Spectral gap of a quantum graph with eleven vertices and 18 wires

The wires are AC, AD, BC, BF, DE, EH, FG of length 1; CD, CF, EF, HI, IJ of length 2; AB, BH, EI, GI, GJ, JK of length 4. The Hamiltonian is −d²/dx², with ψ continuous and outgoing slopes that add up to zero at each vertex, so λ₁ = 0. Bound the gap λ₂. How far does it fall when a wire is cut at its midpoint?

Bounds are rounded outwards (lower ones down, upper ones up). Percentages and ratios come from the printed bounds.

Cutting JK disconnects the graph, so rearrangement compares it only with an interval of the same length 41 (Nicaise): λ₂ ≥ π²/1681 ≥ 0.00587.

From above, take ψ linear on each wire, with A = −3, B = −3, C = −3, D = −3, E = −2, F = −2, G = 0, H = −1, I = 1, J = 5, K = 10.

wire | ℓ | ∫ψ′² | ∫ψ | ∫ψ²
AB | 4 | 0 | −12 | 36
AC | 1 | 0 | −3 | 9
AD | 1 | 0 | −3 | 9
BC | 1 | 0 | −3 | 9
BF | 1 | 1 | −5/2 | 19/3
BH | 4 | 1 | −8 | 52/3
CD | 2 | 0 | −6 | 18
CF | 2 | 1/2 | −5 | 38/3
DE | 1 | 1 | −5/2 | 19/3
EF | 2 | 0 | −4 | 8
EH | 1 | 1 | −3/2 | 7/3
EI | 4 | 9/4 | −2 | 4
FG | 1 | 4 | −1 | 4/3
GI | 4 | 1/4 | 2 | 4/3
GJ | 4 | 25/4 | 10 | 100/3
HI | 2 | 2 | 0 | 2/3
IJ | 2 | 8 | 6 | 62/3
JK | 4 | 25/4 | 30 | 700/3
all | 41 | 67/2 | −11/2 | 1286/3

With its mean removed, λ₂ ≤ (67/2)/(1286/3 − (−11/2)²/41) = 16482/210541 ≤ 0.07829.

On all such functions, ∫ψ′² − 0.075∫ψ² has the diagonal (2.1, 2.25, 2.85, 2.4, 2.55, 2.85, 1.275, 1.575, 1.2, 0.75, 0.15) and the off-diagonals −1.0125 for ℓ = 1, −0.525 for ℓ = 2 and −0.3 for ℓ = 4. Of its pivots 2.10, 2.21, 1.76, 1.23, 1.71, 0.594, −0.452, 5.80, 1.64, 0.626, 0.0062, one is negative, so these functions' gap exceeds 0.075. The rest of a general ψ vanishes at the vertices, adds its energy without a cross term, and costs at least π²/16. By Cauchy–Schwarz, 1/λ₂ ≤ 1/0.075 + 16/π², so λ₂ ≥ 0.06686. Dividing the wires into equal elements, the same two arguments give:

length | nodes | lower | upper | width/upper | time
1 | 34 | 0.07066 | 0.07118 | 0.73% | 3 ms
1/2 | 75 | 0.07073 | 0.07087 | 0.20% | 7 ms
1/4 | 157 | 0.070750 | 0.070783 | 0.047% | 20 ms
1/8 | 321 | 0.0707547 | 0.0707627 | 0.011% | 70 ms

On a wire of length ℓ, a solution of energy k² is fixed by its end values, which allows an exact count. The number of levels below k² is Σ⌊kℓ/π⌋ plus the number of negative Gaussian pivots of the vertex matrix with diagonal Σ cot kℓ and off-diagonals −1/sin kℓ.

Here every kℓ is below π, so only the pivots count.

k | pivots, A to K | count
0.266 | 7.90, 8.29, 6.62, 4.64, 6.47, 2.31, −1.49, 23.6, 6.23, 2.36, 2.8×10⁻⁶ | 1
0.26601 | 7.90, 8.28, 6.62, 4.64, 6.47, 2.31, −1.49, 23.6, 6.23, 2.36, −9.2×10⁻⁵ | 2

The count alone gives 0.0707560 ≤ λ₂ ≤ 0.0707614, and its lower bound is 12 times the first one.

A cut only removes a constraint, so it cannot raise λ₂. The same count is repeated for each wire that lies on a loop.

cut | trial ψ at its vertices | new λ₂ ≥ | new λ₂ ≤ | change of midpoint
GJ | 0, 5 | 0.047526 | 0.047527 | −33%
IJ | 1, 5 | 0.033669 | 0.033670 | −52%
EI | −2, 1 | 0.062738 | 0.062740 | −11%
BH | −3, −1 | 0.068614 | 0.068615 | −3.0%
FG | −2, 0 | 0.038007 | 0.038008 | −46%
HI | −1, 1 | 0.055929 | 0.055930 | −21%
BF | −3, −2 | 0.065901 | 0.065902 | −6.9%
CF | −3, −2 | 0.068711 | 0.068712 | −2.9%
DE | −3, −2 | 0.063053 | 0.063055 | −11%
EH | −2, −1 | 0.068332 | 0.068333 | −3.4%
GI | 0, 1 | 0.069178 | 0.069179 | −2.2%
AB | −3, −3 | 0.070637 | 0.070638 | −0.17%
AC | −3, −3 | 0.070525 | 0.070526 | −0.33%
AD | −3, −3 | 0.069733 | 0.069734 | −1.4%
BC | −3, −3 | 0.070595 | 0.070596 | −0.23%
CD | −3, −3 | 0.070694 | 0.070695 | −0.09%
EF | −2, −2 | 0.070755 | 0.070756 | unresolved

Among these, the largest fall is 52%, for IJ.